Replacing the long-range repulsion in a C₁₁H₁₁ radical with one square by a short-range lower bound

The molecule is C₁₁H₁₁, with the SMILES [CH2]C(=C)C(=C)C=CC1=CC=C1. Its 11 carbons, numbered in that order, have one π orbital each, and the 11 bonds are 1–2–3, 4–5, 6–7–8–9–10–11, 2–4, 4–6 and 8–11. The Hamiltonian is H = −t Σ hᵢⱼ + U Σ nᵢ↑nᵢ↓ + Σ Vᵢⱼ(nᵢ − 1)(nⱼ − 1), where hᵢⱼ = Σσ (c†ᵢσ cⱼσ + h.c.) hops along a bond. Here t = 2.4 eV and U = 11.13 eV. The geometry is idealized as flat, with bonds of 1.4 Å, regular rings, radial bonds from the rings and 120° angles in the chains; 1–2–4–5, 2–4–6–7, 4–6–7–8 and 6–7–8–11 are trans. The last sum has each pair of atoms once. At r Å apart, Vᵢⱼ is the Mataga–Nishimoto form U/(1 + Ur/14.4) rounded to 0.01 eV, which at the shortest distances gives 5.35 eV at 1.40 Å, 4.40 eV at 1.98 Å and 3.87 eV at 2.425 Å.

E₀ is the lowest energy of this finite Pariser–Parr–Pople model with 11 π electrons. How much of the repulsion can a short-range model keep, while staying below it as an operator?

Bounds are rounded outwards (lower ones down, upper ones up), and the uniform repulsion W is rounded down. Errors come from the printed numbers.

Up to one-body terms the repulsion is ½Σᵢⱼ Vᵢⱼnᵢnⱼ, with Vᵢᵢ = U. Some of its rows are:
atom 1: 11.13, 5.35, 3.87, 3.87, 2.88, 3.52, 2.62, 2.27, 2.21, 1.83, 1.86
atom 2: 5.35, 11.13, 5.35, 5.35, 3.87, 3.87, 2.88, 2.34, 2.16, 1.82, 1.92
atom 3: 3.87, 5.35, 11.13, 3.87, 3.52, 2.88, 2.34, 1.95, 1.79, 1.56, 1.65
atom 4: 3.87, 5.35, 3.87, 11.13, 5.35, 5.35, 3.87, 2.88, 2.49, 2.09, 2.29
atom 5: 2.88, 3.87, 3.52, 5.35, 11.13, 3.87, 3.52, 2.62, 2.19, 1.93, 2.19
atom 6: 3.52, 3.87, 2.88, 5.35, 3.87, 11.13, 5.35, 3.87, 3.28, 2.59, 2.83

Put xᵢ = nᵢ − 1, so that Σxᵢ = 0; all eigenvalues below are on such neutral vectors. If V − W is positive semidefinite on them, dropping ½x·(V − W)x can only lower the energy. This is Onsager's argument, and it leaves the repulsion W and a one-body potential. The simpler model's ground state, tried in the full H, also gives an upper bound. A uniform on-site W can be as large as V's least eigenvalue, 4.582 eV, whose charge pattern is (0.15, −0.40, 0.14, 0.50, −0.22, −0.37, 0.33, −0.37, 0.23, −0.17, 0.19). With W = 4.58 eV, the dropped term's mean in H's numerical ground state is spread over V's eigenvectors as follows.

eigenvalue v | ⟨x²⟩ along it | ½(v − 4.58)⟨x²⟩
4.582 | 0.5055 | 0.001
4.700 | 0.4375 | 0.026
5.252 | 0.4254 | 0.143
5.797 | 0.3668 | 0.223
6.364 | 0.2862 | 0.255
6.729 | 0.2276 | 0.245
7.276 | 0.2184 | 0.294
8.299 | 0.1565 | 0.291
10.558 | 0.0753 | 0.225
18.288 | 0.0290 | 0.199

A small semidefinite program then chooses, for each of three ranges, a W that is positive semidefinite on neutral vectors and makes that mean nearly least, and V − W ⪰ 0 is checked exactly after rounding. The table has each entry where some W isn't 0.

atom or pair | V | W on-site | W up to one bond | W up to two bonds
1 | 11.13 | 7.07 | 6.14 | 5.87
2 | 11.13 | 3.60 | 5.97 | 7.08
3 | 11.13 | 6.98 | 7.26 | 6.26
4 | 11.13 | 4.39 | 5.87 | 7.72
5 | 11.13 | 5.12 | 6.08 | 7.44
6 | 11.13 | 4.20 | 6.13 | 6.80
7 | 11.13 | 5.46 | 6.77 | 5.47
8 | 11.13 | 3.40 | 5.21 | 7.95
9 | 11.13 | 5.42 | 6.76 | 8.79
10 | 11.13 | 4.28 | 7.73 | 9.98
11 | 11.13 | 5.70 | 6.23 | 9.38
1–2 | 5.35 | 0 | 0.58 | 0.94
2–3 | 5.35 | 0 | 1.09 | 1.08
2–4 | 5.35 | 0 | 0.79 | 2.02
4–5 | 5.35 | 0 | 0.43 | 1.97
4–6 | 5.35 | 0 | 0.78 | 1.89
6–7 | 5.35 | 0 | 1.13 | 0.73
7–8 | 5.35 | 0 | 0.91 | 1.04
8–9 | 5.35 | 0 | 0.30 | 2.64
8–11 | 5.35 | 0 | 0.18 | 2.99
9–10 | 5.35 | 0 | 1.54 | 3.72
10–11 | 5.35 | 0 | 1.42 | 3.94
1–3 | 3.87 | 0 | 0 | −0.64
1–4 | 3.87 | 0 | 0 | 0.61
2–5 | 3.87 | 0 | 0 | 0.65
2–6 | 3.87 | 0 | 0 | 0.57
3–4 | 3.87 | 0 | 0 | 0.48
4–7 | 3.87 | 0 | 0 | 0.11
5–6 | 3.87 | 0 | 0 | 0.84
6–8 | 3.87 | 0 | 0 | 0.25
7–9 | 3.71 | 0 | 0 | −0.07
7–11 | 3.71 | 0 | 0 | 0.27
8–10 | 4.40 | 0 | 0 | 2.35
9–11 | 4.40 | 0 | 0 | 2.47

Each interacting model's energy is certified by Barta's inequality in Lieb's cone of spin-reflection-positive states, in about 1.9 s. The best determinant found gives −16.671 eV, which is 1.631 eV above the last row's upper bound. Errors are measured from that bound, as shares of this correlation energy.

W | largest eigenvalue of V − W | dropped term's mean in H's state | Σ⟨nᵢ↑nᵢ↓⟩ in the simpler model | E₀ ≥ | E₀ ≤ | lower bound's error
none (Hartree) | 18.29 | 8.150 | degenerate | −29.701 | – | 699%
uniform on-site | 13.71 | 1.902 | 1.62 | −20.460 | −17.991 | 132%
on-site | 13.39 | 1.528 | 1.56 | −20.033 | −18.049 | 106%
up to one bond | 10.35 | 0.565 | 1.44 | −18.912 | −18.250 | 37%
up to two bonds | 6.32 | 0.336 | 1.40 | −18.655 | −18.285 | 22%
all of V | 0.00 | 0.000 | 1.36 | −18.303 | −18.302 | –

Cutting V off in the fluctuations x, while keeping the one-body potential, isn't safe. Taking U alone or U and the bonds' Vᵢⱼ as W leaves least eigenvalues of −6.55 and −7.63 eV in V − W, and gives energies of about −12.835 and −18.152 eV, both above E₀.